Six-state clock model on the hexagonal lattice of chains, with J₁, J₂, J₃ and J₄

The infinite hexagonal lattice of chains consists of the integer points (x, y, z), with metric R² = 3x² + 3xy + 3y² + 2z². Each site has an angle φ that is a multiple of 60°, and H = Σ 2J cos(φᵢ − φⱼ), counting each pair once, with couplings labelled by symmetry class.

class | R² | example | pairs per site
1 | 2 | (0,0,0) to (0,0,1) | 1
2 | 3 | (0,0,0) to (1,0,0) | 3
3 | 5 | (0,0,0) to (1,0,1) | 6
4 | 8 | (0,0,0) to (0,0,2) | 1

Bound the ground-state energy per site, E₀, for (J₁, J₂, J₃, J₄) = (5, 1, −1, 5), (−8, 1, 2, 3), (−5, 2, −2, 5) and (1, 1, −1, −1).

With spatial averages C = ⟨2cos(φᵢ − φⱼ)⟩, the energy per site is E = J₁C₁ + 3J₂C₂ + 6J₃C₃ + J₄C₄. An inequality that holds in every state of a small cluster can be averaged over all the cluster's symmetry images. That makes it a linear constraint on these moments in any configuration, periodic or not. Below, a, b, c, … are the values on a cluster's sites, in order, and brackets give the classes of their pairs. Each step adds a constraint that the last optimum violates, and minimizes E again. The steps were picked from a wider search, with the final certificate known.

For (5, 1, −1, 5), E = 5C₁ + 3C₂ − 6C₃ + 5C₄. Term by term, E ≥ −38 at the moments (C₁, C₂, C₃, C₄) = (−2, −2, 2, −2).
On the straight row a (0,0,0), b (0,0,1), c (0,0,2) [ab, bc in class 1; ac in 4], with [ab] for 2cos(a − b), [ab] + 2[ac] + [bc] ≥ −4 in all 6³ states, so L₁ = 2 + C₁ + C₄ ≥ 0. It was −2 at the last optimum; now linear programming gives E ≥ −28 at (−2, −2, 2, 0).
On the triangle a (0,0,0), b (1,0,1), c (0,0,2) [ab, bc in 3; ac in 4], −3[ab] + 2[ac] − 3[bc] ≥ −8 in all 6³ states, so L₂ = 4 − 3C₃ + C₄ ≥ 0. It was −2; now E ≥ −24 at (−2, −2, 4/3, 0).
On (0,0,0), (1,0,0), (0,1,0) [all pairs in class 2], [ab] + [ac] + [bc] ≥ −3 in all 6³ states, so L₃ = 1 + C₂ ≥ 0. It was −1; now E ≥ −21 at (−2, −1, 4/3, 0).
On the sites of L₁, 3[ab] + 2[ac] + 3[bc] ≥ −8 in all 6³ states, so L₄ = 4 + 3C₁ + C₄ ≥ 0. It was −2; now E ≥ −19 at (−1, −1, 1, −1).
On the tetrahedron a (0,0,−1), b (1,0,0), c (0,1,0), d (0,0,1) [bc in 2; ab, ac, bd, cd in 3; ad in 4], −3[ab] − 3[ac] + 4[ad] + 2[bc] − 3[bd] − 3[cd] ≥ −12 in all 6⁴ states, so L₅ = 6 + C₂ − 6C₃ + 2C₄ ≥ 0. It was −3; now E ≥ −16 at (−1, −1, 1/2, −1).
The certificate is E + 16 = 2L₁ + 2L₃ + L₄ + L₅, in which no term is negative. From above, a search of periodic cells suggests φ = 300° where x − y − z ≡ 0 mod 3; φ = 180° for 1; otherwise φ = 60° (3-site cell). Per cell 2cos(φᵢ − φⱼ) sums to −3 over 3, −9 over 9, 9 over 18 and −3 over 3 pairs, which matches the optimum, so E₀ = −16.
Relative to the ordering energy (a uniformly random configuration’s energy minus this one’s), 16, the gap went 138%, 75%, 50%, 31%, 19%, 0, and dropping one constraint reopens it to 8.3% (L₁), 13% (L₃), 13% (L₄) or 19% (L₅). For general couplings the multipliers are (6J₃ + 3J₄ − J₁)/2 on L₁, 3J₂ + J₃ on L₃, (J₁ − 2J₃ − J₄)/2 on L₄ and −J₃ on L₅. Varying J₃ alone, the proof holds for −5/3 ≤ J₃ ≤ 0. Above 0 the structure is beaten by φ = 300° where 4x − 4y + 3z ≡ 0, 3 mod 12; φ = 240° for 2, 5; φ = 180° for 4, 7; φ = 120° for 6, 9; φ = 60° for 8, 11; otherwise φ = 0° (12-site cell), with moments (0, −1, 0, −2).

For (−8, 1, 2, 3), E = −8C₁ + 3C₂ + 12C₃ + 3C₄. With L₁ to L₅, E ≥ −49 at (2, −1, −2, −2).
On the sites of L₂, 3[ab] + 2[ac] + 3[bc] ≥ −8 in all 6³ states, so L₆ = 4 + 3C₃ + C₄ ≥ 0. It was −4; now E ≥ −37 at (2, −1, −2, 2).
On (0,0,0), (0,1,0), (1,0,1) [ab in 2; ac, bc in 3], 2[ab] + 3[ac] + 3[bc] ≥ −8 in all 6³ states, so L₇ = 4 + C₂ + 3C₃ ≥ 0. It was −3; now E ≥ −34 at (2, −1, −1, −1).
On the sites of L₁, −3[ab] + 2[ac] − 3[bc] ≥ −8 in all 6³ states, so L₈ = 4 − 3C₁ + C₄ ≥ 0. It was −3; now E ≥ −28 at (2, 2, −2, 2).
On (0,0,0), (1,0,0), (0,0,1) [ac in 1; ab in 2; bc in 3], −[ab] − 2[ac] + [bc] ≥ −4 in all 6³ states, so L₉ = 4 − 2C₁ − C₂ + C₃ ≥ 0. It was −4; now E ≥ −80/3 at (4/3, 0, −4/3, 0).
On the sites of L₅, 3[ab] + 3[ac] + 2[ad] + 4[bc] + 3[bd] + 3[cd] ≥ −12 in all 6⁴ states, so L₁₀ = 6 + 2C₂ + 6C₃ + C₄ ≥ 0. It was −2; now E ≥ −25 at (2, −1, −1, 2).
The certificate is E + 25 = (9/8)L₈ + (3/4)L₉ + (15/8)L₁₀ + (25/8)(2 − C₁). Take φ = 300° where x − y ≡ 0 mod 3; φ = 180° for 1; otherwise φ = 60° (3-site cell). Per cell 2cos(φᵢ − φⱼ) sums to 6 over 3, −9 over 9, −18 over 18 and 6 over 3 pairs, which matches the optimum, so E₀ = −25.
Relative to the ordering energy, 25, the gap went 96%, 48%, 36%, 12%, 6.7%, 0, and dropping one constraint reopens it to 18% (L₈), 12% (L₉) or 6.7% (L₁₀). The simpler choice of φ = 240° where z ≡ 0 mod 2; otherwise φ = 60° (2-site cell) has moments (−2, 2, −2, 2), so the certificate's nonzero terms are L₈ = 12, L₉ = 4 and 2 − C₁ = 4, and it lies (9/8)·12 + (3/4)·4 + (25/8)·4 = 29 above the lower bound.

For (−5, 2, −2, 5), E = −5C₁ + 6C₂ − 12C₃ + 5C₄. With L₁ to L₁₀, E ≥ −24 at (2, −1, 3/2, 2).
On the sites of L₇, 2[ab] − 3[ac] − 3[bc] ≥ −8 in all 6³ states, so L₁₁ = 4 + C₂ − 3C₃ ≥ 0. It was −3/2; now E ≥ −23 at (3/2, −1, 1, 1/2).
On a (0,0,−1), b (0,0,0), c (1,0,0), d (0,1,0), e (0,0,1), add these lines, whose means follow the arrows:
  −([ab] + [be]) → −2C₁
  2[cd] + [bc] + [bd] → 4C₂
  −2([ac] + [ad] + [ce] + [de]) → −8C₃
  2[ae] → 2C₄
Over 6⁵ states the least sum is −8, so L₁₂ = 4 − C₁ + 2C₂ − 4C₃ + C₄ ≥ 0. It was −3; now E ≥ −52/3 at (2/3, −1, −1/6, −2).
On the sites of L₁, −[ab] + 2[ac] − [bc] ≥ −4 in all 6³ states, so L₁₃ = 2 − C₁ + C₄ ≥ 0. It was −2/3; now E ≥ −16 at (1, −1, 0, −1).
The certificate is E + 16 = 3L₁₂ + 2L₁₃. Take φ = 300° where 4x − 4y + 3z ≡ 0, 3 mod 12; φ = 240° for 2, 5; φ = 180° for 4, 7; φ = 120° for 6, 9; φ = 60° for 8, 11; otherwise φ = 0° (12-site cell). Per cell 2cos(φᵢ − φⱼ) sums to 0 over 12, −36 over 36, 0 over 72 and −24 over 12 pairs, and the moments are (0, −1, 0, −2), so E₀ = −16.
Relative to the ordering energy, 16, the gap went 50%, 44%, 8.3%, 0, and dropping one constraint reopens it to 44% (L₁₂) or 8.3% (L₁₃). The simpler choice of φ = 0° everywhere has moments (2, 2, 2, 2), so the certificate's nonzero term is L₁₃ = 2, and it lies 2·2 = 4 above the lower bound.

For (1, 1, −1, −1), E = C₁ + 3C₂ − 6C₃ − C₄. With L₁ to L₁₃, E ≥ −13 at (−2, −1, 1, 2).
The certificate is E + 13 = L₃ + 2L₁₁ + (2 + C₁) + (2 − C₄). Take φ = 300° where 2x − 2y + 3z ≡ 0 mod 6; φ = 240° for 5; φ = 180° for 4; φ = 120° for 3; φ = 60° for 2; otherwise φ = 0° (6-site cell). Per cell 2cos(φᵢ − φⱼ) sums to −12 over 6, −18 over 18, 36 over 36 and 12 over 6 pairs, which matches the optimum, so E₀ = −13.
Relative to the ordering energy, 13, dropping one constraint reopens the gap to 7.7% (L₃) or 23% (L₁₁). For general couplings the multipliers are 3J₂ + 2J₃ on L₃, −2J₃ on L₁₁, J₁ on (2 + C₁) and −J₄ on (2 − C₄). Varying J₄ alone, the proof holds for J₄ ≤ 0.

The searches whose results were kept took 2 s.